Choosing moments to bound the energy of a seven-site cluster with nine bonds in the attractive Hubbard model

The seven sites have one orbital each, and the nine bonds are 1–2–3–4, 1–3, 1–4, 1–5, 1–6, 1–7 and 2–4. The Hamiltonian is H = −t Σ hᵢⱼ + U Σ nᵢ↑nᵢ↓, where hᵢⱼ = Σσ (c†ᵢσ cⱼσ + h.c.) hops along a bond. Here t = 1 and U = −4, so energies are in units of t.

E₀ is the lowest energy of this finite lattice model with seven electrons. Which of 11 families of constraints raise a lower bound on it most?

Bounds are rounded outwards (lower ones down, upper ones up). Unless stated otherwise, gaps and percentages come from the printed numbers.

The one-electron levels are −3.273, −0.860, 0 (twice), 1 (twice) and 2.133, so seven free electrons leave an open shell, with three in the two orbitals at 0, at a total of −8.27. With the interaction, the best determinant found gives E₀ ≤ −16.6567, and a Lanczos vector of spin 1/2 over 1225 determinants gives E₀ ≤ −17.2553. Their difference, 0.5986, serves as the correlation energy.

A ground state chosen with total Sᶻ = ½ makes the matrix ⟨A†B⟩ positive semidefinite for A, B in any list of operators, and has ⟨A†(Σnᵢ − 7)⟩ = ⟨A†(Sᶻ − ½)⟩ = 0, so the least ⟨H⟩ under these conditions is a lower bound. The first list has 1, cᵢσ, nᵢ, nᵢ↑nᵢ↓, cᵢ↑cᵢ↓, the spins Sᵢ and their adjoints. Averaging over the 36 permutations of the sites that preserve H leaves 68 unknown moments, and the bound is −20.2653, which up to rounding is the free value plus U for three pairs. No state has the optimal moments found. They make site 1 empty, single and double with probabilities p₀ = 0.545, p₁ = 0.000 and p₂ = 0.455, for which Cauchy–Schwarz limits √(⟨h₁₂⟩² + ⟨h₁₃⟩² + ⟨h₁₄⟩² + ⟨h₁₅⟩² + ⟨h₁₆⟩² + ⟨h₁₇⟩²) to √(8p₁)(√p₀ + √p₂) = 0.00, yet they have √(0.527² + 0.527² + 0.527² + 1.022² + 1.022² + 1.022²) = 1.99.

At site 2 the equations of motion are
  [c₂↑, H] = −c₁↑ − c₃↑ − c₄↑ − 4n₂↓c₂↑,
  [n₂↓c₂↑, H] = −4n₂↓c₂↑ − (n₂↓c₁↑ − S⁻₂c₁↓ + c†₁↓c₂↑c₂↓) − (n₂↓c₃↑ − S⁻₂c₃↓ + c†₃↓c₂↑c₂↓) − (n₂↓c₄↑ − S⁻₂c₄↓ + c†₄↓c₂↑c₂↓).
They suggest some of these 11 candidates, each taken together with adjoints, spin-rotated images and i ↔ j:
- Hubbard operators: nᵢ↓cᵢ↑ on the 7 sites
- bond hops: c†ᵢσ cⱼσ′ on the 9 bonds
- bond pairs: cᵢσ cⱼσ′ on the 9 bonds
- charge-dressed electrons: nᵢcⱼ↑ on the 9 bonds
- pair-dressed holes: c†ⱼ↓cᵢ↑cᵢ↓ on the 9 bonds
- spin twists: Sᵢ×Sⱼ on the 9 bonds
- distant charge dressings: nᵢcₖ↑ on the 12 pairs i, k two bonds apart
- distant pairs: cᵢσ cₖσ′ on the 12 pairs i, k two bonds apart
- two-site density matrices: ρ ⪰ 0 on the 9 bonds
- three-site density matrices: ρ ⪰ 0 on the 16 connected triples
- stationarity conditions: ⟨[H, A†B]⟩ = 0, true of any eigenstate, for A and B of the form cᵢ↑ or nᵢ↓cᵢ↑

Each round tries every candidate left. The table gives the share of the remaining gap that it closes, and the best is kept. A row ends when its family is kept. We stop after six rounds. Figures for sets whose bounds aren't printed use unrounded values.

candidate | round 1 | round 2 | round 3 | round 4 | round 5 | round 6
Hubbard operators | 79%
bond hops | 75% | 35% | 32% | 42% | 20%
bond pairs | 5% | 0% | 6% | 17% | 2% | 2%
charge-dressed electrons | 19% | 33% | 32% | 64%
pair-dressed holes | 0% | 42% | 44%
spin twists | 0% | 0% | 0.3% | 0.3% | 0% | 10%
distant charge dressings | 0% | 14% | 6% | 13% | 3% | 2%
distant pairs | 0% | 0% | 0% | 0% | 0% | 0%
two-site density matrices | 60% | 32% | 0% | 0% | 0% | 0%
three-site density matrices | 72% | 62%
stationarity conditions | 0% | 6% | 16% | 27% | 17% | 15%

round | added | moments | largest block | seconds for the kept set | E₀ ≥ | gap/correlation energy
1 | Hubbard operators | 94 | 14 | 0.06 | −17.8745 | 103%
2 | three-site density matrices | 493 | 14 | 0.5 | −17.4912 | 39%
3 | pair-dressed holes | 505 | 21 | 0.6 | −17.3881 | 22%
4 | charge-dressed electrons | 529 | 31 | 0.8 | −17.3033 | 8.0%
5 | bond hops | 544 | 36 | 0.6 | −17.2936 | 6.4%
6 | stationarity conditions | 548 | 36 | 1 | −17.2880 | 5.5%

The pair-dressed holes work together with the Hubbard operators: they raise the bound by under 0.001 in round 1, but by 0.261 in round 2. Once the Hubbard operators are in, the gain from bond hops falls from 2.271 to 0.216. Leaving one family out of the final set multiplies its gap by 3.0 (Hubbard operators), 3.8 (three-site density matrices), 2.6 (pair-dressed holes), 1.99 (charge-dressed electrons), 1.22 (bond hops) and 1.17 (stationarity conditions).

Here are some uncertified moments of the optima found, beside the symmetry-averaged trial state's. Spin correlations are left out where the energy needn't fix them yet.

moment | round 1 | round 2 | round 6 | trial state
⟨n₁⟩ | 0.937 | 0.949 | 0.955 | 0.969
⟨n₂⟩ | 0.648 | 0.658 | 0.596 | 0.590
⟨n₅⟩ | 1.372 | 1.359 | 1.419 | 1.420
⟨n₁↑n₁↓⟩ | 0.278 | 0.275 | 0.273 | 0.276
⟨n₂↑n₂↓⟩ | 0.205 | 0.202 | 0.172 | 0.169
⟨n₅↑n₅↓⟩ | 0.619 | 0.584 | 0.594 | 0.586
⟨h₁₂⟩ | 0.518 | 0.606 | 0.570 | 0.550
⟨h₁₅⟩ | 0.859 | 0.811 | 0.800 | 0.803
⟨h₂₃⟩ | 0.917 | 0.904 | 0.967 | 1.012
⟨S₁·S₂⟩ | – | −0.023 | −0.020 | −0.020
⟨S₁·S₅⟩ | – | −0.029 | −0.032 | −0.031
⟨S₂·S₃⟩ | – | −0.049 | −0.062 | −0.068

The mean occupations per one-electron orbital, each rounded on its own, are:

level | round 1 | round 2 | round 6 | trial state
−3.273 | 1.892 | 1.934 | 1.900 | 1.905
−0.860 | 1.716 | 1.696 | 1.748 | 1.803
0.000 | 1.410 | 1.382 | 1.450 | 1.440
1.000 | 0.190 | 0.206 | 0.112 | 0.084
2.133 | 0.192 | 0.194 | 0.228 | 0.244

With the multipliers checked in interval arithmetic, the families kept give −17.2880 ≤ E₀ ≤ −17.2553. For other values of U, here is the bracket with the first list and Hubbard operators, and the share of it that one more family closes.

U | −8 | −2 | 1 | 2 | 4 | 8 | 16
E₀ ≤ | −28.255 | −12.449 | −6.429 | −4.985 | −3.526 | −2.083 | −1.101
E₀ ≥ | −29.222 | −12.627 | −6.513 | −5.693 | −4.614 | −3.272 | −1.990
bond hops | 30% | 56% | 64% | 48% | 48% | 52% | 57%
bond pairs | 0% | 0% | 34% | 26% | 26% | 31% | 35%
charge-dressed electrons | 34% | 56% | 69% | 23% | 23% | 22% | 19%
pair-dressed holes | 44% | 59% | 12% | 10% | 10% | 8% | 7%
spin twists | 0% | 0% | 0% | 0% | 0% | 0% | 0%
distant charge dressings | 9% | 17% | 13% | 5% | 2% | 1% | 0.1%
distant pairs | 0% | 0% | 0% | 0% | 0% | 0% | 0%
two-site density matrices | 42% | 51% | 54% | 35% | 33% | 37% | 44%
three-site density matrices | 70% | 62% | 60% | 67% | 64% | 69% | 73%
stationarity conditions | 5% | 5% | 2% | 1% | 0.1% | 0.4% | 1%